A strict-correlation bound on the ground state of three electrons hopping on 5 sites of a square lattice

A finite lattice model has three spin-½ electrons, at most two per site. The sites are A (0,0), B (1,0), C (0,1), D (1,1), E (1,2):

  A B
  C D
    E

The Coulomb pair energy 120/r is rounded to w = 120, 85, 60, 54 at squared distances r² = 1, 2, 4, 5. A pair on one site has w = 180. A trap 36r² around D gives the rounded site energies v = A 72, B 36, C 36, D 0, E 36. With n_i counting the particles on site i, the Hamiltonian is Ĥ = T + Σ v_i n_i + W, where W is the total repulsion and T hops with amplitude −t = −5 along the bonds AB, AC, BD, CD, DE. E₀ is its lowest eigenvalue.

Bounds are rounded outwards (lower ones down, upper ones up). Gaps come from the printed numbers.

The pair energies are
    A   B   C   D   E
A 180 120 120  85  54
B     180  85 120  60
C         180 120  85
D             180 120
E                 180

Upper bounds. Without hopping, the best configuration (list of occupied sites) is BCE, with repulsion 85 + 60 + 85 = 230 and site energy 108, so E₀ ≤ 338. A trial vector from diagonalizing 50 states of least |S_z| gives E₀ ≤ 335.28, with ⟨n⟩ = A 0.03, B 0.98, C 0.95, D 0.04, E 0.99 (rounding makes them total 2.99). Gaps are relative to the 2.72 that hopping gains.

Lower bounds. For any potential u, Ĥ = (T + Σ (v_i + u_i) n_i) + (W − Σ u_i n_i). The first part describes free fermions, and is at least the sum of its lowest filled levels, which are rounded down here. The second is classical, and is at least its minimum over the 30 configurations.
1. Take u = 0. The filled levels sum to −2·2.00 + 35.32 = 31.32. The classical minimum is 230, at BCE. So E₀ ≥ 261.32 (gap 2719%).
2. Take u = −v, which leaves bare hopping. The filled levels sum to −2·10.68 − 3.32 = −24.68. The classical minimum is 230 + 108 = 338, at BCE. So E₀ ≥ 313.32 (gap 807%).
3. Take the mean field of the trial occupations, Σ_{j≠i} w_ij ⟨n_j⟩ + 90⟨n_i⟩, rounded and shifted: u = (56, 2, 26, 122, 0). The filled levels sum to 2·35.65 + 37.46 = 108.76. The classical minimum is 350 − 300 = 50, at ADD. So E₀ ≥ 158.76 (gap 6490%).
4. Maximize over u, which is Kohn–Sham theory with the strictly correlated functional, and round: u = (0, 23.5, 23.5, 76, 24). The filled levels sum to 2·53.94 + 59.18 = 167.06. The classical minimum is 259 − 100 = 159, at ADE (tied with BCE). So E₀ ≥ 326.06 (gap 339%).

Before u is rounded, mixtures of the free ground states and of the classical minima share one density, A 0.24, B 0.76, C 0.76, D 0.24, E 1.00 (uncertified). The determinant of the filled levels is itself a trial state, with energy at most 375.7, which is worse than not hopping at all. The gap of 9.22 has two sources: the trial vector lies 7.31 above step 4's sum of levels and 1.91 above its classical minimum. Seven of the vector's likeliest configurations are
configuration | repulsion W | Σu | W − Σu above its minimum | probability
BCE | 85 + 60 + 85 = 230 | 71 | 0 | 0.934
BDE | 120 + 60 + 120 = 300 | 123.5 | 17.5 | 0.023
ABE | 120 + 54 + 60 = 234 | 47.5 | 27.5 | 0.017
CDE | 120 + 85 + 120 = 325 | 123.5 | 42.5 | 0.0076
BCD | 85 + 120 + 120 = 325 | 123 | 43 | 0.0065
ACE | 120 + 54 + 85 = 259 | 47.5 | 52.5 | 0.0063
ADE | 85 + 54 + 120 = 259 | 100 | 0 | 0.0051

Changing the hopping, with u optimized anew and each gap relative to that hopping's gain:
t | E₀ ≥, with u = 0 | E₀ ≥, best u | E₀ ≤ | gap
2 | 265.2 | 335.587 | 337.582 | 477%
5 | 261.3 | 326.06 | 335.28 | 339%
8 | 254.6 | 313.82 | 330.63 | 228%
20 | 212.5 | 259.66 | 292.51 | 72%
80 | −67.8 | −24.77 | 16.11 | 13%
200 | −655.9 | −609.40 | −570.07 | 4.3%